Two equal rooms joined by two doors

The hard box 0 < x < 14, 0 < y < 6 has a thin hard wall at x = 7, open for 1 < y < 2 and 3 < y < 4. Bound the lowest levels of the continuum −∇².

Bounds, including those on the lowest level's shift, are rounded outwards (lower ones down, upper ones up). Gaps and the shift come from the printed numbers.

Without the wall, the first levels are 29π²/882 = 0.3245 and 85π²/1764 = 0.475576. With the doors shut, the first is 85π²/1764 = 0.475576. At energy E, the mode sin qy with q = mπ/6 has κ = √(q² − E), and with unit value at the wall and zero at both ends, its slope drops there by D = 2κ coth 7κ.

Weinstein's method lowers the levels by relaxing ψ = 0 on the wall to the single condition ∫gψ dy = 0. Take g = 1 on (0, 0.75), 7 on (0.75, 1), 10 on (2, 2.25), 6 on (2.25, 2.75), 12 on (2.75, 3), 12 on (4, 4.25) and 3 on (4.25, 6), so that G = ∫g sin qy dy = [1 + 6 cos(3q/4) − 7 cos(q) + 10 cos(2q) − 4 cos(9q/4) + 6 cos(11q/4) − 12 cos(3q) + 12 cos(4q) − 9 cos(17q/4) − 3 cos(6q)]/q. At E = 0.461:

m | κ | D | G | G²/D ≤
1 | 0.432255i | −7.432 | 13.775 | −25.53
2 | 0.7973 | 1.595 | −0.855 | 0.46
3 | 1.4165 | 2.833 | 0.879 | 0.28
4 | 1.9813 | 3.963 | −4.063 | 4.17
5 | 2.5284 | 5.057 | 2.119 | 0.89
6 | 3.0673 | 6.135 | 6.787 | 7.51
7 | 3.602 | 7.204 | 2.514 | 0.88
8 | 4.1334 | 8.267 | −5.968 | 4.31
9 | 4.663 | 9.326 | 0.867 | 0.09
10 | 5.192 | 10.38 | −0.846 | 0.07

The later terms add at most 5.86, for a total of at most −1.01. A negative total means that the constraint removes the one level below E, so λ₁ ≥ 0.461. From above, let ψ solve −∇²ψ = Eψ in each room. Across the doors it is piecewise linear, with 0 at the ends and 2 at 1.5 and 3 at 3.5. Its transform is F = [−4 sin(q) + 8 sin(3q/2) − 4 sin(2q) − 6 sin(3q) + 12 sin(7q/2) − 6 sin(4q)]/q². At E = 0.468:

m | κ | D | F | F²D ≤
1 | 0.4402776i | −14.74 | 2.144 | −67.75
2 | 0.7929 | 1.586 | 0.244 | 0.10
3 | 1.414 | 2.828 | −0.336 | 0.32
4 | 1.9795 | 3.959 | 1.185 | 5.56
5 | 2.527 | 5.054 | −0.276 | 0.39
6 | 3.0662 | 6.1324 | −2.0264 | 25.19
7 | 3.601 | 7.202 | −0.239 | 0.42
8 | 4.1325 | 8.265 | 0.8884 | 6.53
9 | 4.6625 | 9.325 | −0.2174 | 0.45
10 | 5.191 | 10.38 | 0.136 | 0.20

The later terms add at most 22.87, for a total of at most −5.72. This has the sign of ∫|∇ψ|² − Eψ², so λ₁ ≤ 0.468. With several functions of each kind the sums become matrices, whose negative eigenvalues count the levels. The first row below starts afresh, with a constant g on each piece of wall and a single hat function in each door, and later rows subdivide these, most finely near the wall's tips. Levels that the first row already fixes to within 0.05% are left out.

functions g, ψ | λ₁ | λ₃ | λ₅ | λ₁'s gap/shift | time
3, 2 | 0.456 to 0.468 | 1.000 to 1.046 | 1.273 to 1.291 | 103% | 0.1 s
11, 6 | 0.4624 to 0.4655 | 1.026 to 1.039 | 1.285 to 1.289 | 27% | 0.2 s
21, 14 | 0.46347 to 0.46424 | 1.030 to 1.034 | 1.286 to 1.288 | 6.6% | 0.3 s
45, 34 | 0.463817 to 0.463877 | 1.031 to 1.033 | 1.287 to 1.288 | 0.51% | 0.6 s

The shift of λ₁ from the shut room is 0.01169 to 0.01176, and the table divides by the first. This shift is also the splitting from the lowest odd state, since that ignores the doors.